Pairing of 10 active protons in the orbits above ²⁰⁸Pb: quasi-spin bounds

Above a frozen core, the model keeps six levels (h9/2, f7/2, i13/2, f5/2, p3/2, p1/2) at ε = 0, 0.9, 1.6, 2.8, 3.1, 3.6 MeV, with room for 5, 4, 7, 3, 2, 1 time-reversed pairs. Of the 10 protons, one in h9/2 and one in f5/2 stay unpaired (seniority 2), and their fixed energy 2.8 is left out. With p_j pairs in level j, and S₊ = Σ S_j₊ creating a pair in any state,
H = 1.8 p₂ + 3.2 p₃ + 5.6 p₄ + 6.2 p₅ + 7.2 p₆ − G S₊S₋, G = 1 MeV.
Bound the lowest energy E in this sector.

Bounds are rounded outwards (lower ones down, upper ones up), and the terms that go into them to the safe side. Gaps come from the printed numbers, unless stated otherwise.

Blocking leaves Ω = 4, 4, 7, 2, 2, 1 places for 4 pairs. The levels are quasi-spins 2, 2, 7/2, 1, 1, 1/2, with S_j₊S_j₋ = p_j(Ω_j − p_j + 1). The Fermi sea p = (4, 0, 0, 0, 0, 0) gives E ≤ 0 − 1·(4·1) = −4. The total quasi-spin is ≤ 10, so its Casimir gives S₊S₋ ≤ 4·17 = 68 and E ≥ 0 − 1·68 = −68. The state φ that attains 68 fills each level to 1/5, and has energy (1/5)·60.4 − 68 ≤ −55.9.

Cauchy–Schwarz. With weights w = 0.23, 0.23, 0.29, 0.1, 0.1, 0.05 of sum 1, S₊S₋ ≤ Σ S_j₊S_j₋/w_j, so H ≥ Σ f_j(p_j) with convex f_j:
f₁ = −(1/0.23) p(5 − p), increments −17.4, −8.7, 0, 8.7
f₂ = 1.8 p − (1/0.23) p(5 − p), increments −15.6, −6.9, 1.8, 10.5
f₃ = 3.2 p − (1/0.29) p(8 − p), increments −20.9, −14.0, −7.1, −0.2, 6.6, 13.5, 20.4
f₄ = 5.6 p − (1/0.1) p(3 − p), increments −14.4, 5.6
f₅ = 6.2 p − (1/0.1) p(3 − p), increments −13.8, 6.2
f₆ = 7.2 p − (1/0.05) p(2 − p), increments −12.8
The 4 smallest increments end at −14.4 (next: −14.0) and give p = (1, 1, 1, 1, 0, 0), so E ≥ −17.4 − 15.6 − 20.94 − 14.4 + 0 + 0 ≥ −68.4.

Schur complement. The state φ draws 4 of 20 places without replacement, so its energy variance is (4·16/19)·[276.08/20 − (60.4/20)²] ≤ 15.777. Orthogonal to φ the quasi-spin is ≤ 9, so S₊S₋ ≤ 3·16 and H ≥ 0 − 1·48 = −48. The lower root of (−55.92 − E)(−48 − E) = 15.777 gives E ≥ −57.57.

Two-level pieces. Write H as a sum of five pieces, each with one step of the spectrum and a share of G, so that E is at least the sum of their minima. With q pairs above level k, a piece is tridiagonal in q, for two quasi-spins that Perron–Frobenius makes maximal.
k | piece | quasi-spins | q | lowest ≥
1 | 1.8 q − 0.3 S₊S₋ | 2, 8 | 0 to 4 | −14.967
2 | 1.4 q − 0.26 S₊S₋ | 4, 6 | 0 to 4 | −14.634
3 | 2.4 q − 0.34 S₊S₋ | 15/2, 5/2 | 0 to 4 | −21.193
4 | 0.6 q − 0.06 S₊S₋ | 17/2, 3/2 | 0 to 3 | −3.822
5 | 1 q − 0.04 S₊S₋ | 19/2, 1/2 | 0 to 1 | −2.627
Piece 1 has diagonal (−1.2, −4.8, −7.2, −8.4, −8.4) and off-diagonal −0.3·(8, √180, √252, √208). Shifted by 14.967, its pivots are 13.8, 9.75, 6.11, 2.85, 0.0035 > 0.
Piece 4 has diagonal (−3.36, −2.28, −0.96, 0.6) and off-diagonal −0.06·(√168, √180, √96). Shifted by 3.822, its pivots are 0.462, 0.233, 0.0798, 0.091 > 0.
Piece 5 has diagonal (−2.56, −1.08) and off-diagonal −0.04·(8). Shifted by 2.627, its pivots are 0.0670, 0.019 > 0.
Summing all five, E ≥ −57.25.

Barta. No off-diagonal element of H is positive, so E is at least the least local energy Hψ/ψ of any ψ > 0. With the amplitude Π x_j^p_j on each placement of the 4 pairs, Hψ/ψ = Σ 2ε_j p_j − G[4 + (Σ p_j/x_j)(Σ (Ω_j − p_j) x_j)]. For x = 1, 0.905, 0.843, 0.754, 0.735, 0.705, the five lowest of the 93 fillings p and the highest are
(0, 0, 0, 2, 2, 0): 23.6 − 1·(4 + 5.37361·14.226) ≥ −56.845
(0, 4, 0, 0, 0, 0): 7.2 − 1·(4 + 4.41989·13.584) ≥ −56.840
(0, 0, 4, 0, 0, 0): 12.8 − 1·(4 + 4.74496·13.832) ≥ −56.833
(0, 0, 0, 2, 1, 1): 24.6 − 1·(4 + 5.43151·14.256) ≥ −56.832
(0, 0, 0, 1, 2, 1): 25.2 − 1·(4 + 5.46579·14.275) ≥ −56.825
(2, 0, 0, 0, 1, 1): 13.4 − 1·(4 + 4.778984·13.764) ≥ −56.378
So E ≥ −56.845.

The projected BCS state (S₁₊ + 0.91 S₂₊ + 0.85 S₃₊ + 0.75 S₄₊ + 0.73 S₅₊ + 0.7 S₆₊)⁴|blocked⟩/4! has a squared norm of about 1532, the t⁴ coefficient of (1 + t)⁴ (1 + 0.8281 t)⁴ (1 + 0.7225 t)⁷ (1 + 0.5625 t)² (1 + 0.5329 t)² (1 + 0.49 t). It has ⟨p⟩ ≈ 1.02, 0.872, 1.36, 0.313, 0.299, 0.139 and, from unrounded values, Σ 2ε_j⟨p_j⟩ ≤ 10.5303 and ⟨S₊S₋⟩ ≥ 67.2218, so E ≤ 10.5303 − 1·67.2218 ≤ −56.691. Barta's least and greatest local energies Hψ/ψ for a converged ψ > 0 (93 components, 20 ms) give −56.693 ≤ E ≤ −56.692, with ⟨p⟩ ≈ 1.02, 0.871, 1.35, 0.317, 0.302, 0.140. That upper bound is a gain of 52.692 MeV on the sea, of which this projected state misses 0.0019%.

The column G = 1 gives the gap from each lower bound above to −56.692, as a share of that gain. The other two use their own gains, and retuned, unrounded bounds.
method | G = 0.25 | G = 1 | G = 4 | time
Casimir | 135% | 21% | 4.9% | <1 ms
Cauchy–Schwarz | 32% | 22% | 18% | 0.1 s
Schur | 88% | 1.7% | 0.014% | <1 ms
two-level pieces | 19% | 1.1% | 0.061% | 0.2 s
Barta | 7.5% | 0.29% | 0.015% | 30 ms